Effective mass along ∇y from the ground state's density, in a base-centred orthorhombic lattice with space group Cmcm

In the infinite continuum, H = −∇² + (∇²√ρ)/√ρ has ground state √ρ, where

ρ = 1 − 0.15 C₁ − 0.2 C₂ + 0.6 C₃
C₁ = cos x cos y
C₂ = cos 2x
C₃ = cos x sin y sin z

The coordinates are the phases of the reciprocal basis vectors, in which ∇² = ∂x² + 1.5∂y² + 2∂z². For small k along ∇y the lowest band is φ|k|². Bound φ = m/m*, which is also a mean-field condensate's superfluid fraction at this density.

Bounds are rounded outwards (lower ones down, upper ones up). Percentages come from the printed numbers.

For periodic u, the state √ρ exp(iκ(y + u)) has energy κ²J, where J = ⟨ρ|∇(y + u)|²⟩ is a mean over the cell. The best u is exact to order κ², so φ = min J/1.5. Subdividing the cell proves 0.18 ≤ ρ ≤ 1.44, so φ ≥ 0.18. By Cauchy–Schwarz, any conserved current also gives a lower bound. A uniform one gives φ ≥ 1/⟨1/ρ⟩ ≥ 0.88, and straight streamlines (Leggett) the mean of each line's harmonic mean, φ ≥ 0.93. At fixed y, ρ averages to 1, so no u(y) improves on φ ≤ 1.

Any u has a residual r = ∇·ρ∇(y + u), and correcting it would lower J by exactly ⟨r (−∇·ρ∇)⁻¹ r⟩. Replacing ρ there by its extremes puts the minimum between J − R/0.18 and J − R/1.44, where R = ⟨r (−∇²)⁻¹ r⟩. These twelve waves are needed, with −∇²f = tf:

wave | t | mean square
f₁ = cos x sin y | 2.5 | 1/4
f₂ = cos x cos y sin z | 4.5 | 1/8
f₃ = sin z | 2 | 1/2
f₄ = cos 2x sin z | 6 | 1/4
f₅ = sin 2y | 6 | 1/2
f₆ = cos 2y sin z | 8 | 1/4
f₇ = cos 2x sin 2y | 10 | 1/4
f₈ = cos 3x sin y | 10.5 | 1/4
f₉ = cos 2x cos 2y sin z | 12 | 1/8
f₁₀ = cos 3x cos y sin z | 12.5 | 1/8
f₁₁ = sin 2y cos 2z | 14 | 1/4
f₁₂ = cos 2x sin 2y cos 2z | 18 | 1/8

∇y·∇C₁ = −1.5 f₁, ∇y·∇C₂ = 0 and ∇y·∇C₃ = 1.5 f₂. So u = 0 has r = 0.225 f₁ + 0.9 f₂ and R = 0.225²×(1/4)/2.5 + 0.9²×(1/8)/4.5 ≈ 0.02756, giving 0.897 ≤ φ ≤ 0.988, which gains nothing from below. Next vary u in f₁ and f₂.

−∇·(C₁∇f₁) = (3/4) f₅ + (5/4) f₇
−∇·(C₂∇f₁) = (1/4) f₁ + (9/4) f₈
−∇·(C₃∇f₁) = (1/2) f₄ − (3/4) f₆ − (5/4) f₉
−∇·(C₁∇f₂) = (1/2) f₃ + f₄ + (5/4) f₆ + (7/4) f₉
−∇·(C₂∇f₂) = (5/4) f₂ + (13/4) f₁₀
−∇·(C₃∇f₂) = (3/8) f₅ + (5/8) f₇ − (7/8) f₁₁ − (9/8) f₁₂

With coefficients c₁ and c₂, J = 1.5 − 0.1125 c₁ − 0.225 c₂ + 0.6125 c₁² + 0.53125 c₂². Near its minimum, u = 0.09 f₁ + 0.21 f₂ has J ≈ 1.47101 and
r = 0.0045 f₁ + 0.0075 f₂ + 0.01575 f₃ + 0.0045 f₄ − 0.037125 f₅ + 0.079875 f₆ − 0.061875 f₇ + 0.0405 f₈ + 0.122625 f₉ + 0.1365 f₁₀ + 0.11025 f₁₁ + 0.14175 f₁₂.
Then R ≈ 0.00121 (its largest parts being 18% from f₁₁, 16% from f₆ and 15% from f₁₀), so 0.9761 ≤ φ ≤ 0.9802. The best u has the symmetry of ∇y·∇ρ, and all such waves up to a cutoff give:

symmetrized waves in u | J/1.5 ≤ | φ ≥ | φ ≤ | width/(1 − φ) | time
3 with t ≤ 4.5 | 0.9807 | 0.9762 | 0.9801 | 19% | 34 ms
7 with t ≤ 10 | 0.9804 | 0.9771 | 0.9800 | 14% | 0.7 ms
17 with t ≤ 18 | 0.97963 | 0.97931 | 0.97959 | 1.4% | 0.1 s
38 with t ≤ 32.5 | 0.979551 | 0.979505 | 0.979545 | 0.20% | 1 ms
85 with t ≤ 58.5 | 0.9795387 | 0.9795335 | 0.9795380 | 0.022% | 10 ms
188 with t ≤ 102 | 0.97953708 | 0.97953680 | 0.97953705 | 0.0012% | 46 ms

So 1.02089042 ≤ m*/m ≤ 1.02089070. Second order in ρ − 1 gives 1 − 0.02756/1.5, which is provably too high, by about 10% of 1 − φ. Along ∇x, φ lies in [0.9637, 0.9638], so that direction is heavier. Along ∇z, φ lies in [0.9774, 0.9775], so that direction is heavier.

Changing the modulation gives:

ρ | second order | certified φ
1 − 0.075 C₁ − 0.1 C₂ + 0.3 C₃ | 0.9954 | [0.9952, 0.9953]
1 + 0.075 C₁ + 0.1 C₂ − 0.3 C₃ | 0.9954 | [0.9954, 0.9955]
1 − 0.2 C₂ + 0.6 C₃ | 0.9850 | [0.9832, 0.9833]
1 − 0.15 C₁ + 0.6 C₃ | 0.9816 | [0.9809, 0.9810]
1 − 0.15 C₁ − 0.2 C₂ | 0.9966 | [0.9965, 0.9966]